Quantum bond vibrations in the dianion of p-xylylene, C₈H₈²⁻

In a Su–Schrieffer–Heeger model without Coulomb terms, 10 π electrons in all, each of spin ½, move on 8 carbon atoms, bonded along 1–2–3–4–5–6, 2–8–7–5. The one-electron matrix h has −t on each of the 8 bonds, and each t is the coordinate of its own untruncated oscillator, with the potential (t − 1)²/κ and the quantum ω. In units of an unstrained bond's hopping, κ = 0.8 and ω = 0.05. Enclose the ground energy E, counted from the free oscillators' zero-point energy.

Bounds are rounded outwards (lower ones down, upper ones up), and both terms of a bond's energy are rounded so as to lower it. The tables' gaps come from the printed numbers.

At t = 1, det(x + h) = (x − 1)(x + 1)(x³ + x² − 3x − 1)(x³ − x² − 3x + 1). The occupied Hückel levels are −2.170, −1.481, −1.000, −0.311, 0.311, which before rounding give −9.303. A Lewis structure that doubles 1–2, 3–4, 5–6, at t = 1.8, gives E ≤ −3·2.8 = −8.4.

At any geometry the electrons' energy is at least −tr|X| + 2μ, with X = h − μ, and tr|X| ≤ tr(A + XA⁻¹X)/2 for every matrix A > 0. That is quadratic in the t's, so H lies above a set of softened harmonic oscillators. For μ = 0 and a diagonal A, each atom adds −A/2. A bond gains −ct², with c the mean of 1/A on its two atoms, and its ground energy is −c/(1 − κc) + (ω/2)(√(1 − κc) − 1).
A = 2.2, as in McClelland's bound, gives E ≥ −8·1.1 − 8(0.7143 + 0.0051) = −14.5552. Better, take A = 1.6 on the two atoms with one bond, 2.2 on the four atoms with two bonds and 2.7 on the two atoms with three bonds:
two bonds of type 1–3: c = 215/432, 1 − κc = 65/108, energy −0.827 − 0.0057
two bonds of type 2–2: c = 5/11, 1 − κc = 7/11, energy −0.7143 − 0.0051
four bonds of type 2–3: c = 245/594, 1 − κc = 199/297, energy −0.6156 − 0.0046
So E ≥ −(2·1.6 + 4·2.2 + 2·2.7)/2 − 2·0.8327 − 2·0.7194 − 4·0.6202 = −14.285.

From above, relaxing the bonds to t = 1 + κp, with p the bond order, moves the levels to −3.18, −2.10, −1.56, −0.48, 0.48, at an elastic cost of 2.190. From the unrounded levels, that determinant gives E ≤ −11.490, and mixing in states with one phonon and one electron–hole pair gives E ≤ −11.508 (30 ms). The unrounded levels' HOMO–LUMO gap goes from 0.689 to 1.074. The tables give upper minus lower bound relative to the upper bound's gain over Hückel, here 2.205. The choice A = |X|, with μ at the Fermi level, makes the inequality exact at one geometry. At the relaxed one its diagonal is 1.47, 2.41, 1.99, 1.99, 2.41, 1.47, 1.99, 1.99. The first two rows are worked above, and each later bound is a separate certificate with a full matrix A.
A | E ≥ | gap
a number | −14.5552 | 138%
by number of bonds | −14.285 | 126%
|X| with every t ≈ 1.47 | −11.634 | 5.7%
|X| at the relaxed geometry | −11.571 | 2.9%
optimized (80 ms) | −11.569 | 2.8%

At the relaxed geometry the comparison potential touches the true one and is convex, so for classical nuclei that geometry is the global minimum (to 10⁻⁶ in energy). The optimized A leaves frequencies of 0.50, 0.51, 0.52, 0.58, 0.61, 0.66, 0.77, 0.79 times ω. Against the determinant it loses 0.079, 1.7% of that in the potential's minimum and 98.3% in zero-point energy, while the phonon admixture gains 0.018. Uncertified:
bonds | Hückel p | relaxed t | mean t in the lower bound
1–2, 5–6 | 0.55 | 1.44 | 1.44
2–3, 2–8, 4–5, 5–7 | 0.55 | 1.43 | 1.43
3–4, 7–8 | 0.68 | 1.56 | 1.55

one change | range of relaxed t | E ≥, relaxed A | E ≥, optimized A | E ≤ | gap
ω = 0.03 | as above | −11.539 | −11.538 | −11.501 | 1.7%
ω = 0.3 | as above | −11.969 | −11.926 | −11.585 | 15%
ω = 0.5 | as above | −12.288 | −12.186 | −11.636 | 24%
ω = 1 | as above | −13.086 | −12.775 | −11.734 | 43%
κ = 0.1 | 1.05 to 1.07 | −9.5872 | −9.5871 | −9.5788 | 3.0%
κ = 0.2 | 1.11 to 1.14 | −9.872 | −9.871 | −9.854 | 3.1%
κ = 0.3 | 1.16 to 1.21 | −10.155 | −10.155 | −10.130 | 3.0%
κ = 1.2 | 1.64 to 1.84 | −12.710 | −12.701 | −12.609 | 2.8%
κ = 1.5 | 1.80 to 2.06 | unstable | −13.565 | −13.435 | 3.1%